Temple's bound with a proved gap for benzocyclobutadiene in the Hubbard model

The molecule is C₈H₆, with the SMILES C1=Cc2ccccc21. Its eight carbons, numbered in that order, have one π orbital each, and the nine bonds are 1–2–…–8, 1–8 and 3–8. The Hamiltonian is H = −t Σ hᵢⱼ + U Σ nᵢ↑nᵢ↓, where hᵢⱼ = Σσ (c†ᵢσ cⱼσ + h.c.) hops along a bond. Here t = 1 and U = 1, so energies are in units of t.

With eight π electrons and total spin 0, this finite lattice model has 1,764 multiplets, with energies E₀ ≤ E₁ ≤ …. We bound E₀ from both sides, using only products of the Hamiltonian with vectors.

Bounds are rounded outwards: lower ones (including Temple's ρ) down, and upper ones (the mean energies) up. Differences and percentages come from the printed numbers.

Temple's inequality says that a state with mean energy m and variance σ² gives E₀ ≥ m − σ²/(ρ − m), provided that m < ρ ≤ E₁. It follows from ⟨(H − E₀)(H − ρ)⟩ ≥ 0. A Ritz value for E₁ is an upper bound, so it can't serve as ρ. But the repulsion is positive, so no level Eⱼ falls as U grows, and at U = 0 all are known. The Hückel levels are ±2.3557, ±1.4773, ±1.0953 and ±0.2624. Listing their occupations from the lowest up, the free singlets begin:

level | occupations | energy
E₀ | 2222 | −10.3814
E₁ | 22211 | −9.8566
E₂ | 22202 | −9.3318
E₃–E₄ | 222101, 22121 | −9.0237
E₅–E₆ | 2221001, 21221 | −8.6417
E₇–E₈ | 222011, 22112 | −8.4989
E₉ | 221201 | −8.1908
E₁₀–E₁₁ | 2220101, 21212 | −8.1169
E₁₂–E₁₃ | 2212001, 212201 | −7.8088
E₁₄–E₁₅ | 22210001, 12221 | −7.7633
E₁₆–E₁₉ | 222002, 221111, 22022 | −7.6660
E₂₀ | 2122001 | −7.4268

The free E₁ gives ρ = −9.857, but at U = 1 the best trial state has m = −8.550035, which is above it. So start from E₂₀ ≥ −7.427 and raise U in steps, with the start and the steps planned from the numerical low spectrum up to the final U. Eⱼ ≥ x means that at most j levels lie below x, so finding i of them in a window under x leaves at most j − i below the window, there and at all larger U. Residuals verify each value to 10⁻⁴ (0.04 s in all, without the planning).

U | known | eigenvalues found below that | conclusion
0.05 | E₂₀ ≥ −7.427 | −7.5393, −7.5558, −7.5640, −7.5686, −7.6498, −7.6637, −7.7000, −7.7093 | E₁₂ ≥ −7.710
0.15 | E₁₂ ≥ −7.710 | −7.7852, −7.8202, −7.8634 | E₉ ≥ −7.864
0.25 | E₉ ≥ −7.864 | −7.9679, −8.0065, −8.0917, −8.1530 | E₅ ≥ −8.154
0.4 | E₅ ≥ −8.154 | −8.1792, −8.2498 | E₃ ≥ −8.250
0.55 | E₃ ≥ −8.250 | −8.2871 | E₂ ≥ −8.288
0.75 | E₂ ≥ −8.288 | −8.2991 | E₁ ≥ −8.300

So ρ = −8.300 is valid at U = 1, whereas such a chain from E₉ or E₁₂ is estimated to end near −8.60 or −8.40. The trial states are Lanczos vectors grown from the free ground singlet, which has Σ⟨nᵢ↑nᵢ↓⟩ = 8×0.250 = 2.000, and so m ≈ −10.3814 + 1×2.000. The tridiagonal matrix begins with −8.38, −3.18, −1.85, −0.51, 0.96 on its diagonal and 0.86, 2.08, 3.58, 4.41 beside it. Lehmann's bound is Temple's for the vector of the same Krylov space that makes it highest. Widths are shares of the 0.169 that m gains in all.

Lanczos steps | m ≥ E₀ | σ² | ρ − m | Temple | width | Lehmann | width
0 | −8.38117 | 0.732 | 0.08117 | −17.4 | 5337% | −17.4 | 5337%
1 | −8.518 | 0.108 | 0.218 | −9.02 | 297% | −8.96 | 262%
2 | −8.536 | 0.0393 | 0.236 | −8.71 | 103% | −8.66 | 73%
3 | −8.543 | 0.0220 | 0.243 | −8.634 | 54% | −8.593 | 30%
4 | −8.5465 | 0.0130 | 0.2465 | −8.600 | 32% | −8.571 | 14%
6 | −8.5495 | 0.00317 | 0.2495 | −8.563 | 8.0% | −8.5558 | 3.7%
8 | −8.54998 | 0.000272 | 0.24998 | −8.5511 | 0.66% | −8.55073 | 0.44%
10 | −8.550030 | 0.000031 | 0.250030 | −8.55016 | 0.077% | −8.550111 | 0.048%
12 | −8.550035 | 0.0000051 | 0.250035 | −8.550056 | 0.012% | −8.550047 | 0.0071%

Taking E₀ ≈ −8.550035, after two steps the upper bound is off by 0.014 and Temple's by 0.16. The inequality allows the admixed states to sit at ρ, 0.250 above E₀, while their typical excitation energy σ²/(m − E₀) is 0.0393/0.014 ≈ 2.8. The numerical E₁ ≈ −7.808 in place of ρ would narrow Temple's last bracket by a factor of 2.97. Temple's last bound is −8.550056, and Lehmann's best gives −8.550047 ≤ E₀ ≤ −8.550035. This singlet is nondegenerate, with the next at least 0.250035 higher.